Forces and potentials from energy bounds for ¹A₁′, ³E′ and ¹E′ in He₃H⁵⁺ (centred triangle, R = 1.25 bohr)

Two electrons move in the continuum around fixed nuclei: He(1), He(2) and He(3) form an equilateral triangle, at a distance R from H at its centre, where R = 1.25. In atomic units Ĥ = h₁ + h₂ + 1/r₁₂, with h = −∇²/2 − 1/r_H − 2/r_He(1) − 2/r_He(2) − 2/r_He(3). Energies omit the nuclear repulsion, 3·2/1.25 + 3·4/2.165 ≈ 10.343. The point group is D3h, with H at (0, 0, 0), He(1) at (1.25, 0, 0), He(2) at (−0.63, 1.08, 0) and He(3) at (−0.63, −1.08, 0). In each of the sectors ¹A₁′ (totally symmetric), ³E′ (transforming like x) and ¹E′, the levels are E₀ ≤ E₁ ≤ …, with each multiplet counted once. What does an enclosure of E₀ prove about the exact state?

Bounds are rounded outwards (lower ones and ρ down, upper ones up), and the factor 2λ + 2c − s is rounded up. Relative widths come from the printed numbers.

Certified lower bounds on the levels of h include −5.285 (1a₁′), −4.490 (1e′), −3.142 (2a₁′) and −2.640 (2e′). Their sums bound the levels of Ĥ, as the repulsion is positive. Bazley's projection, 1/r₁₂ ≥ (Q r₁₂ Q)⁻¹ with Q spanned by the pairs of 33 orbitals, restores part of it:

sector | some low configurations without repulsion | Bazley's E₀ ≥ | Bazley's E₁ ≥
¹A₁′ | (1a₁′)² −10.570, (1e′)² −8.980, 1a₁′ 2a₁′ −8.427 | −9.790 | −8.126
³E′ | 1a₁′ 1e′ −9.775, 1a₁′ 2e′ −7.925, 1e′ 2a₁′ −7.632 | −9.226 | −7.391
¹E′ | 1a₁′ 1e′ −9.775, (1e′)² −8.980, 1a₁′ 2e′ −7.925 | −8.985 | −8.239

A normalized ψ of K correlated Gaussians has λ = ⟨Ĥ⟩ and r = (Ĥ − λ)ψ. Even with half its kinetic energy, h is certified to stay above −7.8. So with T the electrons' kinetic energy and any s > 0, Ĥ + c ≥ (T + s)/2 for c = 15.6 + s/2. Given ρ ≤ E₁ and μ ≥ ⟨r|(Ĥ + c)⁻¹|r⟩, the weighted Temple inequality bounds λ − E₀ by ε = μ(ρ + c)/(ρ − λ). Where Bazley's bound on E₀ is closer, ε is the distance to that. The part χ of ψ orthogonal to the exact state lies above ρ and has ⟨χ|Ĥ − E₀|χ⟩ ≤ ε, so ‖χ‖² ≤ b = ε/(ρ − λ) and ⟨χ|T|χ⟩ ≤ τ = 2ε + (2λ + 2c − s)b. By hydrogen's inequality ⟨χ|1/r|χ⟩ ≤ ‖χ‖‖∇χ‖, its 1/r₁₂ is at most √(bτ), and its Σ1/r over both electrons twice that. For an operator A ≥ 0, √⟨A⟩ obeys the triangle inequality, so the exact mean lies between the two values (√⟨ψ|A|ψ⟩ ± √⟨χ|A|χ⟩)², once the larger is divided by 1 − b. Each step is rounded outwards, with μ covering the rounding of λ, and each ± has one more unit in its last digit for the rounding of the root before it. Each Σ1/r is averaged over equivalent centres.

¹A₁′ has ρ = −8.126, s = 2 and c = 16.6. Some smaller bases give:

K | λ | μ | ε | b | τ | √(T in ψ) ± √τ | exact T
16 | −9.7539 | 0.00716 | 0.0361 | 0.0222 | 0.332 | 1.740 ± 0.578 | [1.3, 5.5]
32 | −9.75634 | 0.000948 | 0.00493 | 0.00303 | 0.0453 | 1.742 ± 0.214 | [2.3, 3.9]
64 | −9.756673 | 8.83×10⁻⁵ | 0.000459 | 0.000282 | 0.00422 | 1.7417 ± 0.0651 | [2.81, 3.27]

At K = 128 (56 s), λ = −9.7567023 and μ = 7.67×10⁻⁶. Rounding up, ε = 0.0000399, b = 0.0000399/1.6307023 = 2.45×10⁻⁵, τ = 2·0.0000399 + 11.69·2.45×10⁻⁵ = 0.000367 and √(bτ) = 9.49×10⁻⁵.

A | mean in ψ | its root ± √(bound in χ) | exact mean | relative width
T | 3.03371 | 1.7418 ± 0.0193 | [2.96, 3.11] | 4.9%
1/r₁₂ | 0.730860 | 0.85490 ± 0.00976 | [0.714, 0.748] | 4.7%
Σ1/r_H | 2.36798 | 1.5388 ± 0.0139 | [2.325, 2.411] | 3.6%
Σ1/r_He(1) | 1.85888 | 1.3634 ± 0.0139 | [1.821, 1.898] | 4.1%

³E′ has ρ = −7.391, s = 5 and c = 18.1. Some smaller bases give:

K | λ | μ | ε | b | τ | √(T in ψ) ± √τ | exact T
16 | −9.2090 | 0.00744 | 0.0170 | 0.00936 | 0.154 | 2.019 ± 0.394 | [2.6, 5.9]
32 | −9.21214 | 0.00124 | 0.00730 | 0.00401 | 0.0659 | 2.019 ± 0.258 | [3.1, 5.3]
64 | −9.212640 | 0.000135 | 0.000794 | 0.000436 | 0.00717 | 2.0196 ± 0.0848 | [3.74, 4.44]

At K = 128 (51 s), λ = −9.212689 and μ = 1.82×10⁻⁵. Rounding up, ε = 0.000107, b = 0.000107/1.821689 = 5.88×10⁻⁵, τ = 2·0.000107 + 12.78·5.88×10⁻⁵ = 0.000966 and √(bτ) = 0.000239.

A | mean in ψ | its root ± √(bound in χ) | exact mean | relative width
T | 4.07876 | 2.0196 ± 0.0312 | [3.95, 4.21] | 6.4%
1/r₁₂ | 0.54544 | 0.7385 ± 0.0156 | [0.522, 0.569] | 8.6%
Σ1/r_H | 2.01795 | 1.4205 ± 0.0220 | [1.95, 2.09] | 6.9%
Σ1/r_He(1) | 1.96982 | 1.4035 ± 0.0220 | [1.90, 2.04] | 7.1%

¹E′ has ρ = −8.239, s = 2 and c = 16.6. Some smaller bases give:

K | λ | μ | ε | b | τ | √(T in ψ) ± √τ | exact T
16 | −8.937 | 0.0137 | 0.048 | 0.0688 | 1.02 | 2.04 ± 1.02 | [1.0, 10.1]
32 | −8.9423 | 0.00268 | 0.0319 | 0.0454 | 0.669 | 2.040 ± 0.819 | [1.4, 8.6]
64 | −8.94328 | 0.000294 | 0.00350 | 0.00497 | 0.0733 | 2.040 ± 0.272 | [3.1, 5.4]

At K = 128 (48 s), λ = −8.943382 and μ = 3.56×10⁻⁵. Rounding up, ε = 0.000423, b = 0.000423/0.704382 = 0.000601, τ = 2·0.000423 + 13.32·0.000601 = 0.00886 and √(bτ) = 0.00231.

A | mean in ψ | its root ± √(bound in χ) | exact mean | relative width
T | 4.16167 | 2.0400 ± 0.0943 | [3.78, 4.56] | 19%
1/r₁₂ | 0.68232 | 0.8260 ± 0.0482 | [0.60, 0.77] | 25%
Σ1/r_H | 2.00610 | 1.4164 ± 0.0681 | [1.81, 2.21] | 20%
Σ1/r_He(1) | 1.96355 | 1.4013 ± 0.0681 | [1.77, 2.17] | 20%

The total energy E is E₀ ∈ [λ − ε, λ] plus the centres' own [10.3425, 10.3426]. The virial theorem gives the force on a uniform stretch, −R dE/dR = E + ⟨T⟩:

state | E | E + ⟨T⟩ | dE/dR | the frame tends to
¹A₁′ | [0.5857, 0.5859] | [3.5457, 3.6959] | [−2.96, −2.83] | expand
³E′ | [1.1297, 1.1300] | [5.0797, 5.3400] | [−4.28, −4.06] | expand
¹E′ | [1.3986, 1.3993] | [5.1786, 5.9593] | [−4.77, −4.14] | expand

The exact means are ordered (with chains of overlapping ones in braces) as follows.
T: ¹A₁′ < {¹E′, ³E′}
1/r₁₂: ³E′ < {¹E′, ¹A₁′}
Σ1/r_H: {¹E′, ³E′} < ¹A₁′
Σ1/r_He(1): {¹E′, ¹A₁′, ³E′}, where ¹A₁′ lies below ³E′